Magnetization curves of an Ising model on the breathing kagome lattice, with J₁, J₂, J₃, J₄ and J₄′

The infinite breathing kagome lattice has sites (0,0), (2,0), (0,2), repeated with periods (5,0) and (0,5), with metric R² = x² + xy + y². Each site has a spin σ = ±1, and H = Σ J σᵢσⱼ, counting each pair once, with couplings labelled by symmetry class.

class | R² | example | pairs per site
1 | 4 | (0,0) to (2,0) | 1
2 | 9 | (−3,0) to (0,0) | 1
3 | 19 | (−3,0) to (0,2) | 2
4 | 25 | (0,0) to (5,0) | 2
4′ | 25 | (0,2) to (5,2) | 1

Bound the least energy per site E₀ at each magnetization M from 0 to 1, for (J₁, J₂, J₃, J₄, J₄′) = (20, 17, 5, 15, 20), (10, 6, 10, 2, 5) and (10, 4, 1, 5, 2).

With spatial averages M = ⟨σ⟩ and C = ⟨σᵢσⱼ⟩, the energy per site is E = J₁C₁ + J₂C₂ + 2J₃C₃ + 2J₄C₄ + J₄′C₄′. An inequality that holds in every state of a small cluster can be averaged over all the cluster's symmetry images. That makes it a linear constraint on these moments in any configuration, periodic or not. Below, a, b, c, … are the values on a cluster's sites, in order, and brackets give the classes of their pairs. Coexisting domains of two structures attain the chord between their points (M, E). Kanamori's method proves a chord to be E₀ by writing E minus the chord as a sum of nonnegative terms.

For (20, 17, 5, 15, 20), E = 20C₁ + 17C₂ + 10C₃ + 30C₄ + 20C₄′. A search of periodic cells suggests these structures, with moments (M, C₁, C₂, C₃, C₄, C₄′):
I: σ = −1 only at (0,−3), (0,0), (5,0), (0,2), (−3,5), (2,5), with periods (10,0), (0,10) (12-site cell); (0, −1/3, −1/3, 1/3, 0, −1); E = −29
II: σ = −1 only where x − y ≡ 0, 2, 3, 12, 13, 15, 22, 23 mod 30 (18-site cell); (1/9, −1/3, −1/3, 1/3, −1/9, −7/9); E = −251/9
III: σ = −1 only where x − y ≡ 0, 7, 8 mod 15 (9-site cell); (1/3, −1/3, −1/3, 1, −1/3, −1/3); E = −19
IV: σ = −1 only at (0,0), (5,2), (−3,5), with periods (10,0), (0,10) (12-site cell); (1/2, 0, 0, 1/2, 0, 0); E = 5
V: σ = −1 only where x − y ≡ 2, 13 mod 20 (12-site cell); (2/3, 1/3, 1/3, 1/3, 1/3, 1/3); E = 97/3
VI: σ = +1 everywhere; (1, 1, 1, 1, 1, 1); E = 97

On the pair a (0,2), b (5,2) [in class 4′], L₁ = ⟨(1−a)(1−b)⟩ = 1 − 2M + C₄′ ≥ 0.
On the equilateral triangle a (0,0), b (5,0), c (0,5) [ab, ac in class 4; bc in 4′], ⟨(a+b+c)²⟩ = 3 + 4C₄ + 2C₄′ ≥ 1, as the sum is odd, so L₂ = 1 + 2C₄ + C₄′ ≥ 0.
On (0,−3), (−3,0), (0,0) [all pairs in class 2], (a+b+c)² ≥ 1 gives L₃ = 1 + 3C₂ ≥ 0.
On (0,0), (2,0), (0,2) [all pairs in class 1], (a+b+c)² ≥ 1 gives L₄ = 1 + 3C₁ ≥ 0.
On a (0,0), b (2,0), c (5,0), d (0,2), e (0,5) [ab, ad, bd in 1; bc, de in 2; be, cd in 3; ac, ae in 4; ce in 4′], ⟨(a+b+c+d+e)²⟩ = 5 + 6C₁ + 4C₂ + 4C₃ + 4C₄ + 2C₄′ ≥ 1, so L₅ = 2 + 3C₁ + 2C₂ + 2C₃ + 2C₄ + C₄′ ≥ 0.
Chord I–II is exact, as E − (10M − 29) = 5L₁ + 10L₂ + (7/3)L₃ + (5/3)L₄ + 5L₅ ≥ 0.
On a (5,−5), b (0,−3), c (5,−3), d (0,0), e (2,0), f (5,0), g (0,2), k (5,2), l (0,5), add these lines, whose means follow the arrows:
  −(a + b + k + l) − 2(c + d + f + g) → −12M
  2dg + ac + de + eg + fk → 6C₁
  2cf + bd + ce + ef + gl → 6C₂
  2(cd + fg) → 4C₃
  2(cg + df) + af + bg + ck + dl → 8C₄
  ad + bc + fl + gk → 4C₄′
Over 2⁹ states the least sum is −8, so L₆ = 4 − 6M + 3C₁ + 3C₂ + 2C₃ + 4C₄ + 2C₄′ ≥ 0.
Chord II–III is exact, as E − (40M − 97/3) = 5L₁ + 5L₂ + (2/3)L₃ + (5/3)L₄ + 5L₆ ≥ 0.
On (0,0), (5,0) [in class 4], L₇ = ⟨(1−a)(1−b)⟩ = 1 − 2M + C₄ ≥ 0.
On (−3,0), (0,0) [in class 2], L₈ = ⟨(1−a)(1−b)⟩ = 1 − 2M + C₂ ≥ 0.
On (0,0), (2,0) [in class 1], L₉ = ⟨(1−a)(1−b)⟩ = 1 − 2M + C₁ ≥ 0.
On the sites of L₅, ⟨(a+b+c+d+e−2)²⟩ = 9 − 20M + 6C₁ + 4C₂ + 4C₃ + 4C₄ + 2C₄′ ≥ 1, so L₁₀ = 4 − 10M + 3C₁ + 2C₂ + 2C₃ + 2C₄ + C₄′ ≥ 0.
Chord III–IV is exact, as E − (144M − 67) = 15L₁ + 20L₇ + 7L₈ + 5L₉ + 5L₁₀ ≥ 0.
On a (5,−3), b (0,0), c (2,0), d (5,0), e (7,0), f (0,2), g (5,2), k (0,5), add:
  −k − 3e − 4(a + b + c + d + f + g) → −28M
  bc + bf + cf + de + dg + eg → 6C₁
  ac + ad + cd + fk → 4C₂
  ab + ae + cg + df → 4C₃
  af + ag + bd + bk + ce → 5C₄
  fg → C₄′
  bg − ek → 0, in a further class 5, with R² = 39
Over 2⁸ states the least sum is −12, so L₁₁ = 12 − 28M + 6C₁ + 4C₂ + 4C₃ + 5C₄ + C₄′ ≥ 0.
Chord IV–V is exact, as E − (164M − 77) = (35/2)L₁ + (35/2)L₇ + 7L₈ + 5L₉ + (5/2)L₁₁ ≥ 0.
On (−3,0), (0,2) [in class 3], L₁₂ = ⟨(1−a)(1−b)⟩ = 1 − 2M + C₃ ≥ 0.
Chord V–VI is exact, as E − (194M − 97) = 20L₁ + 30L₇ + 17L₈ + 20L₉ + 10L₁₂ ≥ 0.

So in a field, with energy E − hM, M = 0 for 0 < h < 10, M = 1/9 for 10 < h < 40, M = 1/3 for 40 < h < 144, M = 1/2 for 144 < h < 164, M = 2/3 for 164 < h < 194 and M = 1 for h > 194. A linear program at fixed M also bounds E₀, starting from the range that the one-site moment leaves each term alone (Fréchet's inequalities). The table gives its bound at the M of I, II, III, IV and V as larger clusters are admitted, and the worst gap there, relative to the 268/9 by which III beats a random arrangement with the same M, which has E = 97/9.

M | 0 | 1/9 | 1/3 | 1/2 | 2/3 | gap
each term alone (Fréchet) | −97 | −679/9 | −97/3 | 0 | 97/3 | 228%
plus L on ≤ 3 sites | −127/3 | −39 | −97/3 | 0 | 97/3 | 45%
plus L on ≤ 5 sites | −29 | −251/9 | −19 | 5 | 97/3 | 0
plus L on ≤ 8 sites | −29 | −251/9 | −19 | 5 | 97/3 | 0
plus L on ≤ 9 sites | −29 | −251/9 | −19 | 5 | 97/3 | 0

For (10, 6, 10, 2, 5), E = 10C₁ + 6C₂ + 20C₃ + 4C₄ + 5C₄′. The candidates are:
VII: σ = −1 only where x − y ≡ 0, 3, 5, 8, 12, 17 mod 20 (12-site cell); (0, −1/3, 1/3, −1/3, −1/3, −1/3); E = −11
VIII: σ = −1 only where x − y ≡ 0, 3, 8, 12, 17 mod 20 (12-site cell); (1/6, −1/3, 1/3, −1/3, −1/3, 0); E = −28/3
IX: σ = −1 only where x − y ≡ 0 mod 3 (9-site cell); (1/3, −1/3, 1, −1/3, −1/3, −1/3); E = −7
X: σ = −1 only where x − y ≡ 0, 3, 12, 15 mod 25 (15-site cell); (7/15, −1/15, 7/15, −1/15, −1/15, 1/5); E = 23/15
V: M = 2/3, E = 15
VI: M = 1, E = 45

On (5,0), (0,2), (2,5) [all pairs in class 3], (a+b+c)² ≥ 1 gives L₁₃ = 1 + 3C₃ ≥ 0.
On (0,0), (5,0), (0,2) [ac in 1; bc in 3; ab in 4], (a+b+c)² ≥ 1 gives L₁₄ = 1 + C₁ + C₃ + C₄ ≥ 0.
On a (2,0), b (5,0), c (0,2), d (5,2), e (0,5), f (2,5) [ac, bd, ef in 1; ab, ce, df in 2; ad, ae, bc, bf, cf, de in 3; af, be, cd in 4′], ⟨(a+b+c+d+e+f−1)²⟩ = 7 − 12M + 6C₁ + 6C₂ + 12C₃ + 6C₄′ ≥ 1, so L₁₅ = 1 − 2M + C₁ + C₂ + 2C₃ + C₄′ ≥ 0.
On a (0,0), b (2,0), c (5,0), d (7,0), e (10,0), f (12,0), g (0,2), k (5,2), l (10,2), m (0,5), o (2,5), p (5,5), r (7,5), s (0,7), t (5,7), u (0,10), v (2,10), w (0,12), add:
  −4(b + c + d + e + g + l + m + r + s + t + u + v) − 8(k + o + p) → −72M
  8(cd + ck + dk + mo + ms + os + pr + pt + rt) + 4(bg + el + uv) + 3(ab + ag + ef + fl + uw + vw) → 102C₁
  10(ko + kp + op) + 5(bc + de + gm + lr + su + tv) → 60C₂
  8(co + dp + km + kr + ot + ps) + 5(bk + bm + cg + dl + ek + er + go + lp + ou + pv + sv + tu) → 108C₃
  5(cp + do + ks + kt + mp + or) + 3(ac + am + bd + ce + df + fr + gs + lt + mu + rv + sw + tw) → 66C₄
  4(bo + cm + dr + ep + gk + kl + ov + pu + st) → 36C₄′
  cr + cs + dm + dt + mt + rs − (bs + cl + dg + et + mv + ru) → 0, in class 5
Over 2¹⁸ states the least sum is −84, so L₁₆ = 14 − 12M + 17C₁ + 10C₂ + 18C₃ + 11C₄ + 6C₄′ ≥ 0.
Chord VII–VIII is exact, as E − (10M − 11) = (1/3)L₄ + (29/12)L₁₃ + (5/4)L₁₄ + (7/2)L₁₅ + (1/4)L₁₆ ≥ 0.
On a (0,−3), b (−3,0), c (2,0), d (0,2) [cd in 1; ab in 2; ac, bd in 3; ad, bc in 4], ⟨(a+b+c+d−1)²⟩ = 5 − 8M + 2C₁ + 2C₂ + 4C₃ + 4C₄ ≥ 1, so L₁₇ = 2 − 4M + C₁ + C₂ + 2C₃ + 2C₄ ≥ 0.
Chord VIII–IX is exact, as E − (14M − 35/3) = (2/3)L₄ + 2L₁₃ + 2L₁₄ + 5L₁₅ + L₁₇ ≥ 0.
On the sites of L₁₅, ⟨(a+b+c+d+e+f−3)²⟩ = 15 − 36M + 6C₁ + 6C₂ + 12C₃ + 6C₄′ ≥ 1, so L₁₈ = 7 − 18M + 3C₁ + 3C₂ + 6C₃ + 3C₄′ ≥ 0.
Chord IX–X is exact, as E − (64M − 85/3) = 2L₇ + 3L₉ + L₁₀ + 10L₁₂ + (4/3)L₁₈ ≥ 0.
Chord X–V is exact, as E − ((202/3)M − 269/9) = (7/3)L₇ + (10/3)L₉ + (1/3)L₁₁ + (28/3)L₁₂ + (14/9)L₁₈ ≥ 0.
Chord V–VI is exact, as E − (90M − 45) = 5L₁ + 4L₇ + 6L₈ + 10L₉ + 20L₁₂ ≥ 0.
So M = 0 for 0 < h < 10, M = 1/6 for 10 < h < 14, M = 1/3 for 14 < h < 64, M = 7/15 for 64 < h < 202/3, M = 2/3 for 202/3 < h < 90 and M = 1 for h > 90.

For (10, 4, 1, 5, 2), E = 10C₁ + 4C₂ + 2C₃ + 10C₄ + 2C₄′. The candidates are:
XI: σ = −1 only where 2x + y ≡ 0, 2, 9 mod 10 (6-site cell); (0, −1/3, −1/3, 1/3, −1/3, −1/3); E = −8
XII: σ = −1 only at (0,−8), (5,−8), (5,−5), (7,−5), (−10,−3), (−3,0), (0,0), (7,0), (10,0), (−10,2), (−5,2), (0,2), (−5,5), (2,5), (5,5), (12,5), (0,10), (2,10), with periods (20,−5), (5,15) (39-site cell); (1/13, −3/13, 1/13, 1/13, −9/13, 5/13); E = −8
III: M = 1/3, E = −20/3
IV: M = 1/2, E = 1
V: M = 2/3, E = 28/3
VI: M = 1, E = 28

On a (0,0), b (2,0), c (5,0), d (7,0), e (0,2), f (5,2), g (0,5), k (2,5), l (0,7), add:
  ab + ae + be + cd + cf + df + gk + gl + kl → 9C₁
  bc + eg + fk → 3C₂
  ac + ag + bd + dk + el + fl → 6C₄
Over 2⁹ states the least sum is −6, so L₁₉ = 2 + 3C₁ + C₂ + 2C₄ ≥ 0.
On a (5,−3), b (0,0), c (2,0), d (5,0), e (7,0), f (0,2), g (5,2), k (0,5), l (2,5), m (0,7), add:
  2(bf + eg) + bc + cf + de + dg + kl + km + lm → 11C₁
  ac + ad + cd + fk + gl → 5C₂
  ab + ae + cg + df → 4C₃
  af + ag + bd + bk + ce + el + fm + gm → 8C₄
  fg → C₄′
Over 2¹⁰ states the least sum is −7, so L₂₀ = 7 + 11C₁ + 5C₂ + 4C₃ + 8C₄ + C₄′ ≥ 0.
Chord XI–XII is exact, as E + 8 = (3/2)L₂ + (3/2)L₁₉ + (1/2)L₂₀ ≥ 0.
On a (0,−5), b (2,−5), c (5,−5), d (7,−5), e (−5,0), f (−3,0), g (0,0), k (2,0), l (5,0), m (7,0), o (0,2), add:
  −(a + b + c + d + e + f + l + m) − 2(g + k) → −12M
  2(ab + cd + ef + gk + lm) → 10C₁
  2(bc + fg + kl) → 6C₂
  af + bg + ck + dl → 4C₃
  2(ac + ag + bd + dk + eg + km) + bf + cl + fk + gl → 16C₄
  ae + bk + cg + dm → 4C₄′
  be + cm − (bo + co) → 0, in class 5
  ek + gm − (ao + do) → 0, in a further class 6′, with R² = 49
Over 2¹¹ states the least sum is −12, so L₂₁ = 6 − 6M + 5C₁ + 3C₂ + 2C₃ + 8C₄ + 2C₄′ ≥ 0.
On the sites of L₁₆, add:
  −3(c + d + m + r + s + t) − 4(k + o + p) → −30M
  5(cd + ms + rt) + 4(ck + dk + mo + os + pr + pt) + 2(ab + ag + ef + fl + uw + vw) + bg + el + uv → 54C₁
  3(ko + kp + op) + 2(bc + de + gm + lr + su + tv) → 21C₂
  2(co + dp + km + kr + ot + ps) → 12C₃
  4(cp + do + ks + kt + mp + or) + 2(ac + am + bd + ce + df + fr + gs + lt + mu + rv + sw + tw) → 48C₄
  3(cm + dr + st) → 9C₄′
  cr + cs + dm + dt + mt + rs − (bs + cl + dg + et + mv + ru) → 0, in class 5
Over 2¹⁸ states the least sum is −42, so L₂₂ = 14 − 10M + 18C₁ + 7C₂ + 4C₃ + 16C₄ + 3C₄′ ≥ 0.
Chord XII–III is exact, as E − ((26/5)M − 42/5) = (2/5)L₂ + (3/5)L₁₉ + (1/5)L₂₁ + (2/5)L₂₂ ≥ 0.
Chord III–IV is exact, as E − (46M − 22) = L₁ + 8L₇ + 2L₈ + 7L₉ + L₁₀ ≥ 0.
Chord IV–V is exact, as E − (50M − 24) = (3/2)L₁ + (15/2)L₇ + 2L₈ + 7L₉ + (1/2)L₁₁ ≥ 0.
Chord V–VI is exact, as E − (56M − 28) = 2L₁ + 10L₇ + 4L₈ + 10L₉ + 2L₁₂ ≥ 0.
So M = 1/13 for 0 < h < 26/5, M = 1/3 for 26/5 < h < 46, M = 1/2 for 46 < h < 50, M = 2/3 for 50 < h < 56 and M = 1 for h > 56.

The searches whose results were kept took 4 s.